Particular solutions in a notched pentagon

The vertices are A(0, 0), B(4, 1), C(2, 2), D(1, 4) and E(0, 3), anticlockwise. Enclose the lowest eigenvalues of the continuum −∇² with hard walls.

Bounds are rounded outwards (lower ones down, upper ones up), and the relative error ε is rounded up.

In polar coordinates about a corner, with θ = 0 on the next side and continuous across the polygon, write [ν] = J_ν(1.82r) sin νθ. If ν is a multiple of 180°/angle, this vanishes on both adjacent sides. The sum u of the terms below solves −∇²u = 1.82²u exactly, and is fitted to be small on the walls. Every fit starts from an accurate finite-element estimate of the level.

corner | angle | terms | r, θ at (1, 1.6) | value there
A | 75.96° | 0.26[2.370] − 0.97[4.739] | 1.887, 44.0° | 0.162
B | 40.60° | 1.53[4.433] | 3.059, 15.3° | 0.543
C | 216.87° | 1.38[0.830] + 0.8[1.660] − 0.52[2.490] + 0.69[3.320] − 0.53[4.150] − 1.37[4.980] | 1.077, 85.2° | 0.978
D | 71.57° | −1.74[2.515] + 0.77[5.030] | 2.400, 45.0° | −0.727
E | 135° | 0.42[4/3] − 0.18[8/3] − 0.24[4] − 1.34[16/3] | 1.720, 35.5° | 0.042

side | u at its midpoint, corner by corner | proved bound on its size along the side
AB | 0.0223 − 0.0535 + 0.0286 = −0.0026 | 0.015
BC | −0.3366 + 0.2214 + 0.1145 = −0.0007 | 0.0066
CD | 0.2639 − 0.4775 + 0.2137 = 0.0001 | 0.015
DE | 0.206 − 0.070 − 0.139 = −0.003 | 0.024
EA | 0.2966 − 0.0523 − 0.2371 = 0.0072 | 0.0091

On the disc of radius 1 about (1, 1.6), the angular mean of u is 0.998 J₀(1.82r), whose square integrates to 0.998²π×1²(J₀² + J₁²), with J₀ = 0.328 and J₁ = 0.582 at the rim. So ‖u‖ ≥ 1.18. Then ε = (wall maximum)√area/‖u‖ ≤ 0.024√7.5/1.18 ≤ 0.056, and Moler–Payne puts a level between 1.82²/(1 ± ε), in [3.13, 3.51]. It is λ₁, since finite elements prove λ₂ ≥ 6.40. Longer sums, with the wavenumber refitted, give:

terms | relative error ε | lower | upper | time
16 | 0.054 | 3.13 | 3.50 | 0.2 s
24 | 0.0056 | 3.296 | 3.334 | 0.2 s
32 | 5.6×10⁻⁵ | 3.31511 | 3.31549 | 0.3 s
40 | 3.3×10⁻⁵ | 3.31519 | 3.31541 | 0.4 s
48 | 4.9×10⁻⁶ | 3.315283 | 3.315317 | 0.4 s

With one corner left out and all 32 terms placed at the others, ε is 0.18 without C (ν = 0.830), 0.016 without E (ν = 4/3), 0.0018 without A (ν = 2.370), 0.0015 without B (ν = 4.433) and 0.00065 without D (ν = 2.515).

Higher levels are enclosed in the same way, and numbered by finite-element bounds on their neighbours.

level | the one before ≤ | the next ≥ | ε, 48 terms | enclosure
2 | 3.32 | 8.36 | 6.4×10⁻⁶ | 6.452403 to 6.452487
3 | 6.46 | 11.0 | 7.7×10⁻⁶ | 8.44505 to 8.44519
4 | 8.45 | 13.0 | 3.3×10⁻⁵ | 11.20913 to 11.20988